Stark shift of SeCl₂ at 40 kV/cm

Treat SeCl₂ as a rigid rotor with principal axes a, b and c, ignoring nuclear spin. Its calculated dipole (B3LYP/def2-TZVPPD) is 1.09 D along the b axis. With no angular momentum about the field, a state is a function of the field's direction n = (x, y, z) in the frame (a, b, c). In GHz, with its rounded rotational constants, a coupling of 0.5034 per D·kV/cm and L = −i n×∇ on the unit sphere,

H = 7.24 L_x² + 2.52 L_y² + 1.87 L_z² − 21.9y.

Bound its lowest eigenvalue E, and how well 40 kV/cm orients the dipole. All claims are about this model, not about experiment.

Bounds, including derived ones and any figure marked "at least", are rounded outwards (lower ones down, upper ones up). Gaps and percentages come from the printed bounds.

The field term alone gives E ≥ −21.9. To use the kinetic energy, take Barta's bound E ≥ min Hψ/ψ with ψ = exp(k·n). The linear part of this local energy is (9.11k_y − 21.9)y, when k_x = k_z = 0, and the rest is −7.24(n×k)_x² − 2.52(n×k)_y² − 1.87(n×k)_z². Cancelling the linear part, with k ≈ (0, 2.4, 0), proves E ≥ −41.9, worse than before. The better choice k = (0, 1.1, 0) has

Hψ/ψ ≈ −11.879y − 2.263x² − 8.76z².

Add 8.77(x² + y² + z² − 1), which is zero, and complete the squares:

6.507x² + 8.77(y − 0.6773)² + 0.0096z² − 12.793.

Done in exact fractions, this gives E ≥ −12.80.

From above, k = (0, 1.5, 0) has |⟨n⟩| = coth 2|k| − 1/(2|k|) = 0.671636, with |k| = 1.50000, and energy (0.671636/1.50000)(4.555·1.5² − 21.9·1.5). Hence E ≤ −10.11.

For a convergent ladder, keep the spherical harmonics up to J, and within the rest replace the field term by its minimum, −21.9. That lowers H and leaves only shell J + 1 coupled; higher shells lie above 1.87(J + 2)(J + 3) − 21.9. At J = 0 the coupled levels solve E = −21.9²/[3(−12.79 − E)], the rest of shell 1 lies at −17.51 and −12.14, and the bound is the least of all these.

J | lower | Ritz (upper) | gap/|E| | time
0 | −21 | 0 | 203% | 4 ms
1 | −13.8 | −8.8 | 48% | 5 ms
2 | −10.50 | −10.22 | 2.7% | 5 ms
3 | −10.3495 | −10.3406 | 0.086% | 5 ms
4 | −10.34623 | −10.34604 | 0.0018% | 7 ms
5 | −10.346175 | −10.346171 | 3.9×10⁻⁵% | 8 ms
6 | −10.346174 | −10.346173 | 9.7×10⁻⁶% | 10 ms

So the exponentials miss E by 24% from below and 2.3% from above, and the ladder passes them at J = 2 and J = 2. Second-order perturbation theory, −(21.9²/9.11)/3 = −17.55, is too low by at least 7.2. Harmonic libration about the field, with quanta 9.050 and 17.81, gives half their sum less 21.9, or −8.47, too high by at least 1.8.

E is concave in the field, and its slope against the relative field is −21.9⟨cos⟩, for the angle between dipole and field. At 39.6 and 40.4 kV/cm it is at least −10.19633 and −10.4964, against at most −10.34617 midway. So (−10.19633 + 10.34617)/0.01 ≤ 21.9⟨cos⟩ ≤ (−10.34617 + 10.4964)/0.01, and for SeCl₂ ⟨cos⟩ lies in [0.6842, 0.6860]. The next eigenvalue of this H, 4.39 above E without a field, lies in [−1.734748, −1.734747] by the last row's matrices, which is 8.61142 to 8.61143 above it.

Gaps and ratios use the printed bounds unless stated. Intermediate decimals and uncertified values are each rounded from full precision. The comparisons with E use the table's best bounds, which are tighter than the worked exponentials'.